A particle in a convex hexagon

The vertices are A(0, 0), B(4, 0), C(6, 2), D(6, 4), E(3, 5) and F(1, 4). Bound the lowest eigenvalue λ of the continuum −∇² with hard walls.

Bounds are rounded outwards (lower ones down, upper ones up), and mean energies are rounded up. Gaps and errors come from the printed bounds.

Each side has a linear function d that vanishes on it, and a point's distance from it is d/|∇d|.

side | function | length | value at (3, 2) | length/distance
AB | d₁ = y | 4 | 2 | 2
BC | d₂ = y + 4 − x | 2√2 | 3 | 4/3
CD | d₃ = 6 − x | 2 | 3 | 2/3
DE | d₄ = 18 − x − 3y | √10 | 9 | 10/9
EF | d₅ = x + 7 − 2y | √5 | 6 | 5/6
FA | d₆ = 4x − y | √17 | 10 | 17/10

The area is S = 22.5, the perimeter P = 18.350, and the last column adds up to Q = 7.6444. As 7d₂ + 3d₅ + d₆ = 49, the inradius is R ≤ 49/(7√2 + 3√5 + √17) ≤ 2.364. With j = 2.4048255… the first zero of J₀, the classical inequalities for convex regions give:

name | inequality | bound
Hersch | λ ≥ (π/2R)² | 0.4415
Makai | λ ≥ (πP/4S)² | 0.4102
Faber–Krahn | λ ≥ πj²/S | 0.8074
Pólya–Szegő | λ ≤ j²Q/2S | 0.9825
Pólya | λ ≤ (πP/2S)² | 1.642

Next, |∇ψ|² = (∂yψ)² + (∂xψ)². The longest chords in these directions are 5×(0, 1) (between E and (3, 0)) and (11/2)×(1, 0) (between C and (1/2, 2)). On a chord t×v, the squared derivative along v costs at least π²/t², so λ ≥ π²(1/25 + 4/121) ≥ 0.7210.

Barta's bound is the infimum of −∇²φ/φ for a positive φ. With φ = d₁^0.8 d₂^0.3 d₃^0.7 d₄^0.8 d₅^0.3 d₆^0.8 that ratio is

0.16/d₁² + 0.42/d₂² + 0.21/d₃² + 1.6/d₄² + 1.05/d₅² + 2.72/d₆² − 0.48/(d₁d₂) + 3.84/(d₁d₄) + 0.96/(d₁d₅) + 1.28/(d₁d₆) − 0.42/(d₂d₃) + 0.96/(d₂d₄) + 0.54/(d₂d₅) + 2.4/(d₂d₆) − 1.12/(d₃d₄) + 0.42/(d₃d₅) + 4.48/(d₃d₆) − 2.4/(d₄d₅) + 1.28/(d₄d₆) − 2.88/(d₅d₆).

Exact Bernstein coefficients on 13 triangles show it to be at least 0.583. At (3.4, 2.6), where d = (2.6, 3.2, 2.6, 6.8, 5.2, 11), it is 0.5844. This bound is below Faber–Krahn's.

Crouzeix–Raviart elements prove λ₂ ≥ 1.93, so Temple's bound is mean − variance/(1.93 − mean). The trial states are d₁d₂d₃d₄d₅d₆ times a polynomial. The mean energy and variance below belong to the polynomial that is best for Temple, and Rayleigh's upper bound has its own.

degree | terms | mean | variance | Temple | Rayleigh | gap/Rayleigh | time
0 | 1 | 0.9921 | 0.42114 | 0.5430 | 0.9921 | 45% | 8 ms
1 | 3 | 0.90973 | 0.289 | 0.6264 | 0.9015 | 31% | 10 ms
2 | 6 | 0.9766 | 0.2792 | 0.6837 | 0.8777 | 22% | 10 ms
4 | 15 | 0.99103 | 0.22024 | 0.7564 | 0.8701 | 13% | 20 ms
6 | 28 | 0.9765 | 0.18374 | 0.7837 | 0.8685 | 9.8% | 20 ms
8 | 45 | 0.9685 | 0.1632 | 0.7987 | 0.86779 | 8.0% | 40 ms

Lehmann–Goerisch with 621 quintic finite-element functions gives 0.8672765 ≤ λ ≤ 0.8672791. Measured from the latter, Temple's error at degree 8 is about 130 times Rayleigh's. At E, with 135.0°, ψ grows as r^1.33, but these polynomials as r².